Ising model on the sodalite net, with J₁, W and h

The infinite sodalite net has sites (2,1,0), (1,2,0), (2,0,1), (0,2,1), (1,0,2), (0,1,2), repeated with periods (2,2,2), (2,−2,2) and (−2,2,2), with metric R² = x² + y² + z². Each site has a spin σ = ±1, and H = Σ J σᵢσⱼ + Σ W σᵢσⱼσₖ − Σ h σᵢ, counting each pair once, with couplings labelled by symmetry class. W acts on every image of the triangle (2,1,0), (1,2,0), (2,0,1) (4 per site).

class | R² | example | pairs per site
1 | 2 | (2,1,0) to (1,2,0) | 2

Bound the ground-state energy per site, E₀, for (J₁, W, h) = (3, −1, 1), (5, −2, 1) and (2, 1, 2).

With spatial averages M = ⟨σ⟩, C = ⟨σᵢσⱼ⟩ and T = ⟨σᵢσⱼσₖ⟩, the energy per site is E = 2J₁C₁ + 4WT − hM. An inequality that holds in every state of a small cluster can be averaged over all the cluster's symmetry images. That makes it a linear constraint on these moments in any configuration, periodic or not. Below, a, b, c, … are the values on a cluster's sites, in order, and brackets give the classes of their pairs. Each step adds a constraint that the last optimum violates, and minimizes E again. The steps were picked from a wider search, with the final certificate known.

For (3, −1, 1), E = −M + 6C₁ − 4T. Term by term, E ≥ −11 at the moments (M, C₁, T) = (1, −1, 1).
On the pair a (2,1,0), b (1,2,0) [in class 1], L₁ = ⟨(1−a)(1−b)⟩ = 1 − 2M + C₁ ≥ 0. It was −2 at the last optimum; now linear programming gives E ≥ −10 at (0, −1, 1).
On the triangle a (2,1,0), b (1,2,0), c (2,0,1), add these lines, whose means follow the arrows:
  −(b + c) → −2M
  ab + ac → 2C₁
  −2abc → −2T
Over 2³ states the least sum is −2, so L₂ = 1 − M + C₁ − T ≥ 0. It was −1; now E ≥ −9 at (−1, −1, 1).
On the sites of L₁, L₃ = ⟨(1+a)(1+b)⟩ = 1 + 2M + C₁ ≥ 0. It was −2; now E ≥ −6 at (0, −1, 0).
The certificate is E + 6 = 4L₂ + (3/2)L₃ + (1/2)(1 + C₁), in which no term is negative. From above, a search of periodic cells suggests σ = −1 only at (1,2,0), (3,2,0), (2,0,1), (0,1,2), (0,3,2), (2,0,3), with periods (4,0,0), (0,4,0), (0,0,4) (12-site cell). Per cell 24 of 24 pairs are antiparallel, which matches the optimum, so E₀ = −6.
Relative to the ordering energy (a uniformly random configuration’s energy minus this one’s), 6, the gap went 83%, 67%, 50%, 0, and dropping one constraint reopens it to 67% (L₂) or 50% (L₃). For general couplings the multipliers are −4W on L₂, (−4W − h)/2 on L₃ and (4J₁ + 12W + h)/2 on (1 + C₁). Varying h alone, the proof holds for 0 ≤ h ≤ 4.

For (5, −2, 1), E = −M + 10C₁ − 8T. With L₁ to L₃, E ≥ −11 at (−1/3, −1/3, 1).
The certificate is E + 11 = 7L₂ + 3L₃ + (1 − T). Take σ = +1 only where y ≡ 1 mod 2 (6-site cell). Per cell 8 of 12 pairs are antiparallel, which matches the optimum, so E₀ = −11.
Relative to the ordering energy, 11, dropping one constraint reopens the gap to 64% (L₂) or 55% (L₃). As M = −1/3 − (1/3)L₂ + (1/3)L₃ + (1/3)(1 − T), any configuration within ε of E₀ has −1/3 − (1/21)ε ≤ M ≤ −1/3 + (1/3)ε.

For (2, 1, 2), E = −2M + 4C₁ + 4T. With L₁ to L₃, E ≥ −8 at (0, −1, −1).
On the sites of L₂, add:
  b + c → 2M
  ab + ac → 2C₁
  2abc → 2T
Over 2³ states the least sum is −2, so L₄ = 1 + M + C₁ + T ≥ 0. It was −1; now E ≥ −6 at (1/3, −1/3, −1).
The certificate is E + 6 = 2L₁ + 2L₄ + 2(1 + T). Take σ = −1 only where y ≡ 1 mod 2 (6-site cell). Per cell 8 of 12 pairs are antiparallel, which matches the optimum, so E₀ = −6.
Relative to the ordering energy, 6, the gap went 33%, 0, and dropping one constraint reopens it to 67% (L₁) or 33% (L₄). For general couplings the multipliers are (2J₁ + h)/3 on L₁, (4J₁ − h)/3 on L₄ and (12W + h − 4J₁)/3 on (1 + T). Varying W alone, the proof holds for W ≥ 1/2. Below 1/2 the structure is beaten by σ = −1 only at (1,2,0), (3,2,0), (2,0,1), (0,1,2), (0,3,2), (2,0,3), with periods (4,0,0), (0,4,0), (0,0,4) (12-site cell), with moments (0, −1, 0).

The searches whose results were kept took 0.5 s.